Two strictly correlated electrons in a Gaussian dot with a Gaussian core

In the continuous plane, two electrons have a density ρ that is the sum of a part ∝ exp(−r²), holding 1.2, and a part ∝ exp(−r²/25), holding 0.8. Pairs at distance d repel with w = 1/d. V is the least mean repulsion of any plan, a joint distribution of the two positions with density ρ.

Bounds on the repulsion are rounded outwards (lower ones down, upper ones up). Gaps come from the printed numbers.

The distance is at most r₁ + r₂, with equality on opposite sides of the centre. Its mean is therefore at most ∫rρ ≈ 1.2·0.88623 + 0.8·4.4311 ≈ 4.6084, and as w is falling and convex, V ≥ w(∫rρ) ≥ 0.216. Placing the second electron at −r₁ gives V ≤ ∫ρ/(4r) ≤ 0.603. Convexity also makes it best to match small radii with large ones, since swapping partners brings two distances closer together whenever one pair has both larger radii. With N(r) the mean number within r, the optimal plan has N(r₁) = t and N(r₂) = 2 − t, for t uniform in (0, 1). The two radii meet at r = 1.25.

To bound its energy, cut t into K equal slices. Since w is convex, a pair's mean repulsion in a slice is at least w at its mean distance (Jensen), and at most the chord of w there, drawn across all distances that the positions' ranges allow (w at the least, if they are unbounded). For K = 5, with the chords from unrounded radii:
t | inner radius | outer radius | mean distance | repulsion ≥ | ≤
0 to 0.2 | 0 to 0.420 | 5.89 to ∞ | 0.275 + 7.59 | 0.1271 | 0.1699
0.2 to 0.4 | 0.420 to 0.625 | 4.16 to 5.89 | 0.5256 + 4.976 | 0.1817 | 0.1875
0.4 to 0.6 | 0.625 to 0.812 | 2.69 to 4.16 | 0.7183 + 3.427 | 0.2412 | 0.2514
0.6 to 0.8 | 0.812 to 1.01 | 1.64 to 2.69 | 0.9092 + 2.072 | 0.3354 | 0.3496
0.8 to 1 | 1.01 to 1.25 | 1.25 to 1.64 | 1.1267 + 1.4260 | 0.3917 | 0.3977

Averaging over the slices, with the last upper bound standing for V in gap/V:
K | V ≥ | V ≤ | gap/V | time
1 | 0.216 | 0.798 | 226% | <0.01 s
2 | 0.248 | 0.345 | 38% | <0.01 s
5 | 0.25542 | 0.27122 | 6.1% | <0.01 s
20 | 0.25708 | 0.25851 | 0.56% | 0.03 s
100 | 0.257225 | 0.257346 | 0.047% | 0.2 s
500 | 0.2572347 | 0.2572483 | 0.0053% | 0.6 s

The dual certificate is the Kantorovich potential u, with u′(r) = w′(r + f), where f is the partner's radius, and u(∞) = 0. Then u(r₁) + u(r₂) − w(d) is greatest on the plan, where it equals 0.568, so V = ∫ρu − 0.568. Uncertified values:
r | N(r) | f | w(r + f) | u(r) | u(f)
0.09 | 0.010 | 10.47 | 0.095 | 0.567 | 0.095
0.2 | 0.048 | 8.38 | 0.117 | 0.566 | 0.118
0.36 | 0.150 | 6.47 | 0.146 | 0.563 | 0.151
0.53 | 0.303 | 4.93 | 0.183 | 0.558 | 0.192
0.67 | 0.448 | 3.81 | 0.223 | 0.553 | 0.238
0.81 | 0.598 | 2.70 | 0.285 | 0.544 | 0.309
0.96 | 0.751 | 1.794 | 0.363 | 0.528 | 0.403
1.1 | 0.880 | 1.45 | 0.392 | 0.507 | 0.452
1.3 | 1.031 | 1.21 | 0.398 | 0.476 | 0.490
2 | 1.296 | 0.912 | 0.343 | 0.377 | 0.534
4.2 | 1.605 | 0.620 | 0.207 | 0.220 | 0.555
6.5 | 1.852 | 0.357 | 0.146 | 0.150 | 0.563